Bounding H² instead of H: an Ising model with Dzyaloshinskii–Moriya terms on an open chain of three sites

Each site has a spin ½ with Pauli matrices X, Y, Z, and a string is a product of these. Enclose the lowest eigenvalue E₀ of
  (a) H = 3Z₁Z₂ − Z₂Z₃ + 2X₁Z₂ − 2Z₁X₂ + X₂Z₃ − Z₂X₃
  (b) H = 4Z₁Z₂ + 4Z₂Z₃ + X₁Z₂ − Z₁X₂ + X₂Z₃ − Z₂X₃
  (c) H = −2Z₁Z₂ − 2Z₂Z₃ + X₁Z₂ − Z₁X₂ + X₂Z₃ − Z₂X₃

Bounds are rounded outwards (lower ones down, upper ones up). Percentages come from the rounded numbers as printed.

(a) A sum Σ aP of mutually anticommuting strings squares to Σ a², so it is at least −√(Σ a²). Splitting the terms into such groups,
  −2Z₁X₂ − Z₂X₃ − Z₂Z₃ ≥ −√(4 + 1 + 1) = −√6
  2X₁Z₂ + 3Z₁Z₂ + X₂Z₃ ≥ −√(4 + 9 + 1) = −√14
and E₀ ≥ −√6 − √14 ≥ −6.1912.

In H², only commuting pairs leave cross terms:
  2(3Z₁Z₂)(−Z₂Z₃) = −6Z₁Z₃
  2(3Z₁Z₂)(−Z₂X₃) = −6Z₁X₃
  2(−Z₂Z₃)(2X₁Z₂) = −4X₁Z₃
  2(2X₁Z₂)(−2Z₁X₂) = −8Y₁Y₂
  2(2X₁Z₂)(−Z₂X₃) = −4X₁X₃
  2(−2Z₁X₂)(X₂Z₃) = −4Z₁Z₃
  2(X₂Z₃)(−Z₂X₃) = −2Y₂Y₃
So H² = 20 − 10Z₁Z₃ − 6Z₁X₃ − 4X₁Z₃ − 8Y₁Y₂ − 4X₁X₃ − 2Y₂Y₃.

Grouping again,
  −8Y₁Y₂ − 6Z₁X₃ − 10Z₁Z₃ ≤ √(64 + 36 + 100) = 10√2
  −4X₁X₃ − 4X₁Z₃ − 2Y₂Y₃ ≤ √(16 + 16 + 4) = 6
Thus H² ≤ 26 + 10√2 and E₀ ≥ −6.3358.

Squaring once more helps. B = H² − 20 has B² = 236,
so B ≤ 2√59 and E₀ ≥ −5.9467.

For an upper bound, take the state (unnormalized, with Z = 1 on ↑):
  2|↑↑↑⟩ − 2|↑↑↓⟩ + 4|↑↓↑⟩ − 7|↑↓↓⟩ − 7|↓↑↑⟩ + 3|↓↓↑⟩ − 2|↓↓↓⟩ on sites 1, 2 and 3, with ⟨X₁Z₂⟩ = −16/27, ⟨Z₁X₂⟩ = 86/135, ⟨Z₁Z₂⟩ = −31/45, ⟨X₂Z₃⟩ = −2/5, ⟨Z₂X₃⟩ = 4/9, ⟨Z₂Z₃⟩ = 77/135
This gives ⟨H⟩ = 3·(−31/45) − 77/135 + 2·(−16/27) − 2·(86/135) − 2/5 − 4/9 = −802/135 ≤ −5.9407.

Hence −5.9467 ≤ E₀ ≤ −5.9407, a gap of 0.10% of the trial energy's depth below the spectrum's mean (at 0). Numerically (uncertified) E₀ ≈ −5.94662, so the upper bound has 99% of the slack.

(b) Grouping the terms,
  −Z₁X₂ − Z₂X₃ + 4Z₂Z₃ ≥ −√(1 + 1 + 16) = −3√2
  X₁Z₂ + 4Z₁Z₂ + X₂Z₃ ≥ −√(1 + 16 + 1) = −3√2
and E₀ ≥ −6√2 ≥ −8.4853.

The cross terms are
  2(4Z₁Z₂)(4Z₂Z₃) = 32Z₁Z₃
  2(4Z₁Z₂)(−Z₂X₃) = −8Z₁X₃
  2(4Z₂Z₃)(X₁Z₂) = 8X₁Z₃
  2(X₁Z₂)(−Z₁X₂) = −2Y₁Y₂
  2(X₁Z₂)(−Z₂X₃) = −2X₁X₃
  2(−Z₁X₂)(X₂Z₃) = −2Z₁Z₃
  2(X₂Z₃)(−Z₂X₃) = −2Y₂Y₃
So H² = 36 + 30Z₁Z₃ − 8Z₁X₃ + 8X₁Z₃ − 2Y₁Y₂ − 2X₁X₃ − 2Y₂Y₃.

Grouping again,
  −2Y₁Y₂ − 2X₁X₃ + 8X₁Z₃ ≤ √(4 + 4 + 64) = 6√2
  −8Z₁X₃ + 30Z₁Z₃ − 2Y₂Y₃ ≤ √(64 + 900 + 4) = 22√2
Thus H² ≤ 36 + 28√2 and E₀ ≥ −8.6948.

Squaring once more helps. B = H² − 36 has B² = 1040,
so B ≤ 4√65 and E₀ ≥ −8.2613.

For an upper bound, take these blocks side by side:
  |↑↑⟩ − 7|↓↑⟩ on sites 1 and 2, with ⟨X₂⟩ = ⟨Z₁X₂⟩ = 0, ⟨Z₂⟩ = 1, ⟨X₁Z₂⟩ = −7/25, ⟨Z₁Z₂⟩ = −24/25
  |↑⟩ + 7|↓⟩ on site 3, with ⟨X₃⟩ = 7/25, ⟨Z₃⟩ = −24/25
A term's mean is the product of its parts' means in the blocks. This gives ⟨H⟩ = 4·(−24/25) + 4·(−24/25) − 7/25 − 7/25 = −8.24.

Hence −8.2613 ≤ E₀ ≤ −8.24, a gap of 0.26% of the trial energy's depth below the spectrum's mean (at 0). Numerically E₀ ≈ −8.261297, so the upper bound has over 99% of the slack.

(c) Grouping the terms,
  −Z₁X₂ − Z₂X₃ − 2Z₂Z₃ ≥ −√(1 + 1 + 4) = −√6
  X₁Z₂ − 2Z₁Z₂ + X₂Z₃ ≥ −√(1 + 4 + 1) = −√6
and E₀ ≥ −2√6 ≥ −4.8990.

The cross terms are
  2(−2Z₁Z₂)(−2Z₂Z₃) = 8Z₁Z₃
  2(−2Z₁Z₂)(−Z₂X₃) = 4Z₁X₃
  2(−2Z₂Z₃)(X₁Z₂) = −4X₁Z₃
  2(X₁Z₂)(−Z₁X₂) = −2Y₁Y₂
  2(X₁Z₂)(−Z₂X₃) = −2X₁X₃
  2(−Z₁X₂)(X₂Z₃) = −2Z₁Z₃
  2(X₂Z₃)(−Z₂X₃) = −2Y₂Y₃
So H² = 12 + 6Z₁Z₃ + 4Z₁X₃ − 4X₁Z₃ − 2Y₁Y₂ − 2X₁X₃ − 2Y₂Y₃.

Grouping again,
  −2Y₁Y₂ − 2X₁X₃ + 4Z₁X₃ ≤ √(4 + 4 + 16) = 2√6
  −4X₁Z₃ + 6Z₁Z₃ − 2Y₂Y₃ ≤ √(16 + 36 + 4) = 2√14
Thus H² ≤ 12 + 2√6 + 2√14 and E₀ ≥ −4.9379.

Squaring once more helps. B = H² − 12 has B² = 80,
so B ≤ 4√5 and E₀ ≥ −4.5765.

For an upper bound, take the state:
  7|↑↑↑⟩ + 2|↑↑↓⟩ + |↑↓↓⟩ − 2|↓↑↑⟩ + |↓↓↑⟩ on sites 1, 2 and 3, with ⟨X₁Z₂⟩ = −28/59, ⟨Z₁X₂⟩ = 8/59, ⟨Z₁Z₂⟩ = ⟨Z₂Z₃⟩ = 49/59, ⟨X₂Z₃⟩ = −8/59, ⟨Z₂X₃⟩ = 28/59
This gives ⟨H⟩ = −2·(49/59) − 2·(49/59) − 28/59 − 8/59 − 8/59 − 28/59 = −268/59 ≤ −4.5423.

Hence −4.5765 ≤ E₀ ≤ −4.5423, a gap of 0.75% of the trial energy's depth below the spectrum's mean (at 0). Numerically E₀ ≈ −4.57649, so the upper bound has over 99% of the slack.